Proving Temple's hypothesis for ¹Σ⁺, ³Σ⁺ and ³Π in BeHeH⁵⁺ (line with spacings R and 2R, R = 1 bohr)

Two electrons move in the continuum around fixed nuclei: H, Be and He lie on a line in that order, with spacings R and 2R, where R = 1. In atomic units Ĥ = h₁ + h₂ + 1/r₁₂, with h = −∇²/2 − 1/r_H − 4/r_Be − 2/r_He. Energies omit the nuclear repulsion, 4/1 + 8/2 + 2/3 ≈ 8.667. The point group is C∞v, of whose rotations about the z axis only multiples of 45° are used to sort the states. In each of the sectors ¹Σ⁺ (totally symmetric), ³Σ⁺ and ³Π (transforming like x), the levels are E₀ ≤ E₁ ≤ …, with each multiplet counted once. How much repulsion must a bound on E₁ keep for Temple's inequality to bound E₀?

Bounds are rounded outwards (lower ones and ρ down, upper ones up). Gaps and widths come from the printed numbers, and the gaps are rounded up.

For a normalized ψ of K symmetrized correlated Gaussians, λ = ⟨Ĥ⟩ is an upper bound and r = (Ĥ − λ)ψ is the residual. If λ < ρ ≤ E₁, then (Ĥ − E₀)(Ĥ − ρ) ≥ 0, which gives Temple's E₀ ≥ λ − ‖r‖²/(ρ − λ). Even with half its kinetic energy, h is certified to stay above −19.9. So with T the electrons' kinetic energy and any s > 0, Ĥ + c ≥ (T + s)/2 for c = 39.8 + s/2. Dividing the product by Ĥ + c discounts the residual's short wavelengths, and gives the weighted bound E₀ ≥ λ − μ(ρ + c)/(ρ − λ) for a certified μ ≥ 2⟨r|(T + s)⁻¹|r⟩. Both norms are rounded up far enough to cover the rounding of λ.

The states of h below −1.57 are counted by the eigenvalues above 1 of its Birman–Schwinger kernel. Expanding that in 1518 Sturmians, with a bound on the rest, shows that eigenvalue number 19 is at most 0.963, so there are only 18: 8×σ + 4×π + δ. Gaussian orbitals |i⟩ approximate those, and 6×σ + 3×π + δ more, marked °, allow for correlation. Bounds on their residuals prove h ≥ Σ eᵢ|i⟩⟨i| − 1.57(1 − P), where P projects on all 32. These are the main ones used below, with their radius about the centre of charge, their mean inverse distance from each kind of centre (which shows where they sit) and their e:

orbital | √⟨r²⟩ | ⟨1/r_H⟩ | ⟨1/r_Be⟩ | ⟨1/r_He⟩ | e
1σ | 0.616 | 1.01 | 4.00 | 0.50 | −10.006
2σ | 1.45 | 0.53 | 0.73 | 1.58 | −4.549
3σ | 1.55 | 1.51 | 1.12 | 0.58 | −4.086
1π | 1.28 | 0.76 | 1.10 | 0.48 | −3.671
4σ | 1.5 | 0.54 | 1.00 | 1.02 | −3.341
2π | 2.0 | 0.50 | 0.59 | 0.65 | −2.438
5σ | 2.2 | 0.61 | 0.61 | 0.53 | −2.268
3π | 2.6 | 0.51 | 0.58 | 0.35 | −1.961
6σ | 2.9 | 0.66 | 0.59 | 0.29 | −1.959
4π | 2.6 | 0.45 | 0.45 | 0.49 | −1.630
9σ° | 2.2 | 0.63 | 0.69 | 0.74 | −1.097
5π° | 1.7 | 0.70 | 1.10 | 0.59 | −1.067
6π° | 2.2 | 0.66 | 1.00 | 0.48 | −0.793
10σ° | 2.2 | 1.02 | 1.18 | 0.40 | −0.712
14σ° | 1.1 | 1.32 | 4.63 | 0.56 | 4.159

Without repulsion a configuration has its bare energy, the sum of its e. A state with an electron outside P is only known to lie above −10.006 − 1.57 = −11.576, a ceiling on every bound from these orbitals. Bazley's projection restores part of the repulsion: by Cauchy–Schwarz, 1/r₁₂ is at least the operator that is (Q r₁₂ Q)⁻¹ on a set Q of configurations and 0 elsewhere, so that replacement lowers every level. A bound is set either by an eigenvalue of the matrix inside Q or by something left outside. Q starts from the lowest two configurations. Each later step adds the lowest one outside if that holds the bound down, and otherwise the one that gains most at that step. The first few give a certificate: with their bare energies D on a diagonal and a rounded matrix M ≥ Q r₁₂ Q, completing squares in D + M⁻¹ − x leaves as many negative ones as there are eigenvalues below x. That is done with the exact M⁻¹ and shown rounded, without terms under 0.0005, and rounding M and x can leave it a little below the table's row for the same configurations. The conclusions use each table's last row, and not these short certificates. Each table also shows how far below λ the two bounds on E₀ fall with that ρ, rounded up.

¹Σ⁺ has 14·15/2 (σ⊗σ) + 7·8/2 (π⊗π) + 2·3/2 (δ⊗δ) = 136 configurations. With K = 128 (16 s), λ = −17.6632963, ‖r‖² = 1.44, s = 10, c = 44.8 and μ = 5.02×10⁻⁶.

added to Q | its bare energy | ρ set by | ρ | ρ − λ | Temple gap | weighted gap
nothing |  | 1σ 2σ | −14.555 | 3.1082963 | 0.464 | 0.0000489
(1σ)² | −10.006 − 10.006 = −20.012 | 1σ 2σ | −14.555 | 3.1082963 | 0.464 | 0.0000489
1σ 2σ | −10.006 − 4.549 = −14.555 | 1σ 3σ | −14.092 | 3.5712963 | 0.404 | 0.0000432
1σ 3σ | −10.006 − 4.086 = −14.092 | Q's matrix | −13.968 | 3.6952963 | 0.390 | 0.0000419
1σ 4σ | −10.006 − 3.341 = −13.347 | Q's matrix | −13.951 | 3.7122963 | 0.388 | 0.0000418
1σ 5σ | −10.006 − 2.268 = −12.274 | Q's matrix | −13.941 | 3.7222963 | 0.387 | 0.0000417
1σ 9σ° | −10.006 − 1.097 = −11.103 | Q's matrix | −13.935 | 3.7282963 | 0.387 | 0.0000416
all 136 |  | Q's matrix | −13.918 | 3.7452963 | 0.385 | 0.0000414

Dropping the repulsion already gives ρ > λ. For the first three, with x = −13.969:

rows of M | rows of M⁻¹, to four decimals | diagonal of D + M⁻¹ − x
0.548  −0.040  0.117 | 1.8619  0.0137  −0.1688 | −4.1811
−0.040  1.694  −0.304 | 0.0137  0.6170  0.1469 | 0.0310
0.117  −0.304  1.266 | −0.1688  0.1469  0.8408 | 0.7178

The quadratic form is about −4.181(v₁ − 0.003v₂ + 0.040v₃)² + 0.725(v₃ + 0.202v₂)² + 0.0015v₂². Outside Q nothing is below 1σ 4σ at −13.347, so E₁ ≥ −13.969, against the table's −13.968.

³Σ⁺ has 14·13/2 (σ⊗σ) + 7·6/2 (π⊗π) + 2·1/2 (δ⊗δ) = 113 configurations. With K = 256 (52 s), λ = −13.930289, ‖r‖² = 0.945, s = 10, c = 44.8 and μ = 6.60×10⁻⁶.

added to Q | its bare energy | ρ set by | ρ | ρ − λ | Temple gap | weighted gap
nothing |  | 1σ 3σ | −14.092 | −0.161711 | no bound | no bound
1σ 2σ | −10.006 − 4.549 = −14.555 | Q's matrix | −13.975 | −0.044711 | no bound | no bound
1σ 3σ | −10.006 − 4.086 = −14.092 | 1σ 4σ | −13.347 | 0.583289 | 1.63 | 0.000356
1σ 4σ | −10.006 − 3.341 = −13.347 | Q's matrix | −13.291 | 0.639289 | 1.48 | 0.000326
1σ 6σ | −10.006 − 1.959 = −11.965 | Q's matrix | −13.270 | 0.660289 | 1.44 | 0.000316
1σ 10σ° | −10.006 − 0.712 = −10.718 | Q's matrix | −13.251 | 0.679289 | 1.40 | 0.000307
1σ 14σ° | −10.006 + 4.159 = −5.847 | Q's matrix | −13.243 | 0.687289 | 1.38 | 0.000304
all 113 |  | Q's matrix | −13.200 | 0.730289 | 1.30 | 0.000286

In this order it takes two configurations to lift ρ above λ. For the first three, with x = −13.292:

rows of M | rows of M⁻¹, to four decimals | diagonal of D + M⁻¹ − x
1.724  −0.271  −0.355 | 0.6261  0.1191  0.1328 | −0.6369
−0.271  1.327  0.088 | 0.1191  0.7790  −0.0165 | −0.0210
−0.355  0.088  1.595 | 0.1328  −0.0165  0.6574 | 0.6024

The quadratic form is about −0.637(v₁ − 0.187v₂ − 0.208v₃)² + 0.630(v₃ + 0.013v₂)² + 0.0011v₂². Outside Q nothing is below 1σ 5σ at −12.274, so E₁ ≥ −13.292, against the table's −13.291.

³Π has 14·7 (σ⊗π) + 7·2 (π⊗δ) = 112 configurations. With K = 256 (84 s), λ = −12.755998, ‖r‖² = 1.30, s = 10, c = 44.8 and μ = 1.52×10⁻⁵. This ψ also reaches ³Φ, which Bazley's bound puts above −11.576.

added to Q | its bare energy | ρ set by | ρ | ρ − λ | Temple gap | weighted gap
nothing |  | 1σ 2π | −12.444 | 0.311998 | 4.17 | 0.001577
1σ 1π | −10.006 − 3.671 = −13.677 | 1σ 2π | −12.444 | 0.311998 | 4.17 | 0.001577
1σ 2π | −10.006 − 2.438 = −12.444 | 1σ 3π | −11.967 | 0.788998 | 1.65 | 0.000633
1σ 3π | −10.006 − 1.961 = −11.967 | Q's matrix | −11.943 | 0.812998 | 1.60 | 0.000615
1σ 5π° | −10.006 − 1.067 = −11.073 | Q's matrix | −11.924 | 0.831998 | 1.57 | 0.000601
1σ 4π | −10.006 − 1.630 = −11.636 | Q's matrix | −11.920 | 0.835998 | 1.56 | 0.000598
1σ 6π° | −10.006 − 0.793 = −10.799 | Q's matrix | −11.915 | 0.840998 | 1.55 | 0.000595
all 112 |  | Q's matrix | −11.906 | 0.849998 | 1.53 | 0.000589

Dropping the repulsion already gives ρ > λ. For the first three, with x = −11.944:

rows of M | rows of M⁻¹, to four decimals | diagonal of D + M⁻¹ − x
1.225  −0.163  −0.329 | 0.8548  0.0586  0.1143 | −0.8782
−0.163  2.037  0.174 | 0.0586  0.4980  −0.0284 | −0.0020
−0.329  0.174  2.371 | 0.1143  −0.0284  0.4397 | 0.4167

The quadratic form is about −0.878(v₁ − 0.067v₂ − 0.130v₃)² + 0.432(v₃ − 0.048v₂)² + 0.0010v₂². Outside Q nothing is below 1σ 4π at −11.636, so E₁ ≥ −11.944, against the table's −11.943.

Below, E₀ is enclosed by λ and the smallest gap. Separate Ritz calculations bound E₁ from above. The width of E₀'s enclosure is given relative to the ionization energy (the ion's ground energy, from a separate trial function, less this level's upper bound: −10.003 + 17.663 = 7.660 for ¹Σ⁺, −10.003 + 13.930 = 3.927 for ³Σ⁺, −10.003 + 12.755 = 2.752 for ³Π).

sector | leading configurations of E₀ → E₁ (uncertified) | E₀ | width | E₁ | E₁ − E₀
¹Σ⁺ | (1σ)² (98%) → 1σ 2σ (92%) | [−17.6633377, −17.6632963] | 0.00054% | [−13.918, −13.905] | [3.745, 3.759]
³Σ⁺ | 1σ 2σ (94%) → 1σ 3σ (94%) | [−13.930575, −13.930289] | 0.0073% | [−13.2, −13.181] | [0.730, 0.750]
³Π | 1σ 1π (96%) → 1σ 2π (97%) | [−12.756587, −12.755998] | 0.021% | [−11.906, −11.878] | [0.849, 0.879]

The second Ritz value of ψ's Gaussians, −13.814 in ¹Σ⁺, is above E₁ and would be a false ρ. The lowest triplet is ³Σ⁺, as the same methods give ³Π ≥ −12.756587, ³Δ ≥ −11.577 and at least −11.576 in every other sector.